An entropy bound for a polygonal well

(a) A particle in the plane has H = −∇² + N (ħ²/2m = 1), where N = max[y − 3x, −x − 3y, 4x − y, 2y − x]. Enclose its lowest energy E₀.
(b) As in (a), with N = max[y − 3x, −x − 3y, 6x − y, 2y − x].

Bounds are rounded outwards (lower ones down, upper ones up). Percentage gaps come from the rounded numbers as printed.

(a) Cut the polygon N ≤ 1 into triangles from the origin. The polygon's sides are
  y − 3x = 1 from (−1/5, 2/5) to (−2/5, −1/5): area 1/10, |∇N|² = 10
  −x − 3y = 1 from (−2/5, −1/5) to (2/13, −5/13): area 6/65, |∇N|² = 10
  4x − y = 1 from (2/13, −5/13) to (3/7, 5/7): area 25/182, |∇N|² = 17
  2y − x = 1 from (3/7, 5/7) to (−1/5, 2/5): area 11/70, |∇N|² = 5
So its area is A = 1/10 + 6/65 + 25/182 + 11/70 = 443/910, and |∇N|² has the mean μ = (1 + 12/13 + 425/182 + 11/14)/(443/910) = 4590/443.

The logarithmic Sobolev inequality and Gibbs's principle give βE₀ ≥ 2 + ln(πβ/Z) for every β > 0, where Z = ∫exp(−βN) = 2A/β². The best β makes the right side 3. The logarithmic Sobolev bound is E₀ ≥ 3(π/(2eA))^(1/3) = 3(455π/(443e))^(1/3) > 3.17.

The state exp(−aN²/2) has the energy μa + √(π/(4a)). The best width of the trial state gives E₀ ≤ 3(πμ/16)^(1/3) = 3(2295π/3544)^(1/3) < 3.81.

So 3.17 ≤ E₀ ≤ 3.81, a gap of 17% of the upper bound. A grid gives about 3.36 (uncertified).

(b) The polygon's sides are
  y − 3x = 1 from (−1/5, 2/5) to (−2/5, −1/5): area 1/10, |∇N|² = 10
  −x − 3y = 1 from (−2/5, −1/5) to (2/19, −7/19): area 8/95, |∇N|² = 10
  6x − y = 1 from (2/19, −7/19) to (3/11, 7/11): area 35/418, |∇N|² = 37
  2y − x = 1 from (3/11, 7/11) to (−1/5, 2/5): area 13/110, |∇N|² = 5
So its area is A = 1/10 + 8/95 + 35/418 + 13/110 = 807/2090, and |∇N|² has the mean μ = (1 + 16/19 + 1295/418 + 13/22)/(807/2090) = 11560/807.

The logarithmic Sobolev bound is E₀ ≥ 3(π/(2eA))^(1/3) = 3(1045π/(807e))^(1/3) > 3.43.

The best width of the trial state gives E₀ ≤ 3(πμ/16)^(1/3) = 3(1445π/1614)^(1/3) < 4.24.

So 3.43 ≤ E₀ ≤ 4.24, a gap of 19% of the upper bound. A grid gives about 3.67 (uncertified).